Band bottom of a rectangular array of dots and antidots with plane group p2mm

A particle in the infinite continuum has H = −∇²/(4π²) + V. The cell is spanned by perpendicular vectors of lengths 1 and 1.25. With centres in fractional coordinates, V = 2 in discs of radius 0.09 centred at (1/4, 1/2) and (3/4, 1/2); V = −2 in discs of radius 0.13 centred at (0.3, 0.2), (0.3, 0.8), (0.7, 0.2) and (0.7, 0.8); and V = 0 elsewhere. Bound its least energy E₀.

Bounds are rounded outwards (lower ones down, upper ones up), and each term in a sum's upper bound is rounded up. Percentage widths come from the printed numbers.

The discs fill f = 2×π×0.09²/1.25 ≈ 0.04072 and 4×π×0.13²/1.25 ≈ 0.1699 of the cell. So ⟨V⟩ ≈ −0.25836, its variance is σ² ≈ 0.7757, and −2 ≤ E₀ ≤ −0.258. Wave vectors are listed in the reciprocal basis, so exp(2πi G·r) is periodic for integers G = (h, j), and |G|² = h² + 0.64j². The ground state is periodic, and every wave but the constant has kinetic energy t = |G|² ≥ 0.64. Temple's bound fails, since 0.64 − 2 doesn't exceed ⟨V⟩. Capping all those t at 0.64 lowers H to 0.64 + V minus 0.64 times the projector on the constant. So E is a lower bound if 0.64 + V − E is positive, with harmonic mean at least 0.64. At E = −1.504 that mean is 1/(0.04072/4.144 + 0.1699/0.144 + 0.78938/2.144) ≈ 0.6419.

The Fourier coefficients are V(G) = Σ V f F S, where F = 2J₁(x)/x at x = 2π|G| × radius, and S is the mean of exp(−2πi G·r) over the centres. Let w sum |V(G)|² over a set of equivalent G, so that by Parseval the w total σ². Off the constant, H ≥ t − 2, so by the Schur complement any E below −1.36 with Σ w/(t − 2 − E) ≤ ⟨V⟩ − E is a lower bound. Try E = −1.429, with F and w calculated from unrounded values:

G | count | t | x | F | S | w | w/(t − 0.571) ≤
(0, 1) | 2 | 0.64 | 0.45, 0.65 | 0.975, 0.948 | −1, 0.309 | 0.06398 | 0.9273
(1, 0) | 2 | 1 | 0.57, 0.82 | 0.961, 0.919 | 0, −0.309 | 0.01862 | 0.0435
(1, 1) | 4 | 1.64 | 0.72, 1.05 | 0.936, 0.869 | 0, −0.095 | 0.00318 | 0.0030
(0, 2) | 2 | 2.56 | 0.90, 1.31 | 0.901, 0.801 | 1, −0.809 | 0.1724 | 0.0867
(1, 2) | 4 | 3.56 | 1.07, 1.54 | 0.864, 0.731 | 0, 0.25 | 0.0154 | 0.0052
(2, 0) | 2 | 4 | 1.13, 1.63 | 0.848, 0.702 | −1, −0.809 | 0.0306 | 0.0090
(2, 1) | 4 | 4.64 | 1.22, 1.76 | 0.826, 0.660 | 1, −0.25 | 0.06080 | 0.0150
(0, 3) | 2 | 5.76 | 1.36, 1.96 | 0.787, 0.591 | −1, −0.809 | 0.0193 | 0.0038

The remaining 0.3914, or 50% of σ², has t ≥ 6.56 and adds at most 0.0654. The total, 1.1589, is under ⟨V⟩ − E ≥ 1.1706, so E₀ ≥ −1.429, which beats −1.504.

Now keep all waves below t = Λ, and write [g] for a function's matrix in them. Schur's bound subtracts ([V²] − [V]²)/(Λ − 2 − E) from [V]. Capping the kinetic energy at Λ replaces [V] by [1/(Λ + V − E)]⁻¹ − Λ + E, since a positive g is at least [1/g]⁻¹. Either way, E is a lower bound if t plus that matrix has no eigenvalue below E.

waves | Λ | Ritz (upper) | Schur | capped | width/(⟨V⟩ − E₀) | time
1 | 0.640 | −0.25 | −1.85 | −1.51 | 534% | 6 ms
9 | 2.56 | −0.34 | −0.87 | −0.74 | 170% | 7 ms
23 | 6.56 | −0.449 | −0.557 | −0.535 | 36% | 9 ms
71 | 18.6 | −0.491 | −0.503 | −0.503 | 5.1% | 19 ms
199 | 51.6 | −0.4935 | −0.4961 | −0.4960 | 1.1% | 79 ms
603 | 153 | −0.49420 | −0.49468 | −0.49468 | 0.20% | 0.8 s

So −0.49468 ≤ E₀ ≤ −0.49420. The table's percentages take ⟨V⟩ − E₀ as 0.23584. From 71 waves on, the width falls about as Λ^−1.5. The Ritz state has kinetic energy 0.23, and 0.73% and 37% of its weight in the two sets of discs, which fill 4.1% and 17%.

Second-order perturbation theory has Σw/t ≈ 0.1000 + 0.0186 + 0.0019 + 0.0673 + 0.0043 + 0.0077 + 0.0131 + 0.0034, plus at most 0.0597. Its energy, in [−0.535, −0.474], isn't placed on either side of E₀ by these bounds.

At other strengths:

V scaled by | ⟨V⟩ | capped, one wave | E₀ from 199 waves
−1 | 0.258 | −1.396 | [0.0035, 0.0058]
0.25 | −0.065 | −0.168 | [−0.0800, −0.0798]
1 | −0.258 | −1.504 | [−0.4960, −0.4935]
4 | −1.033 | −7.477 | [−4.216, −4.172]